Onsager's bound for 75 line charges in a round harmonic trap

75 classical line charges (or point vortices) move in a plane: 25 of kind A (charge q = 1, stiffness s = 1) and 50 of kind B (charge q = 1, stiffness s = 6). A pair at distance r has the energy −qq′ ln r, and the trap gives each particle qsρ²/2, where ρ is its distance from the centre. A charge 4 of the same sign is fixed at the centre. Enclose the lowest energy E₀.

Bounds are rounded outwards (lower ones down, upper ones up). Percentage gaps come from the printed bounds.

Onsager's idea is to smear each charge over a disc of radius a. By Newton's theorem that can only lower the repulsions, and it adds the self-energy q²(1/8 − ½ ln a). The result is a charged fluid, whose energy is convex in its density, so it can't lie below the fluid's equilibrium.

The fluid. A layer that encloses the charge y balances at ρ² = y/s, and adds (y/2)(1 − ln(y/s)) per unit charge, whose integral is y²(3/8 − ¼ ln(y/s)). Stiffer kinds lie inside, with empty gaps between them.
kind | y | ρ | energy
B | 4 to 54 | 0.816 to 3 | −515.899
A | 54 to 79 | 7.348 to 8.888 | −2662.587
The total is −3178.486.

Smearing also raises a particle's trap energy by (1/4)qsa². The two costs are least at a² = q/s, when the disc has the fluid's density, and then total q²(3/8 − ½ ln a). The table uses the unrounded a.
kind | a | cost each | cost in all
A | 1 | 0.375 | 9.375
B | 0.4082 | 0.82294 | 41.147
Subtracting 50.522 gives E₀ ≥ −3229.008.

The best of 300 numerical descents gives −3229.008 ≤ E₀ ≤ −3228.508. Its particles lie at these ρ:
kind | fluid | crystal | 2a | median distance to the nearest particle of any kind
A | 7.35–8.89 | 25 at 8.12 | 2.00 | 2.04
B | 0.82–3.00 | 10 at 1.19–1.20, 17 at 1.88–1.96, 23 at 2.63–2.67 | 0.82 | 0.71

Overlapping discs account for 8.2% of the gap (uncertified, from unrounded values): 88 BB pairs within 0.82, the closest at 0.70. The rest is the smeared crystal's energy above the fluid's. Relative to Σq² = 75, the gap is 0.67%. Other shapes, each at its best size, do no better:
smearing | lower bound | gap
hollow rings | −3232.63 | 5.5%
Gaussian clouds | −3230.46 | 2.6%
discs of one radius, 0.48 | −3234.11 | 7.5%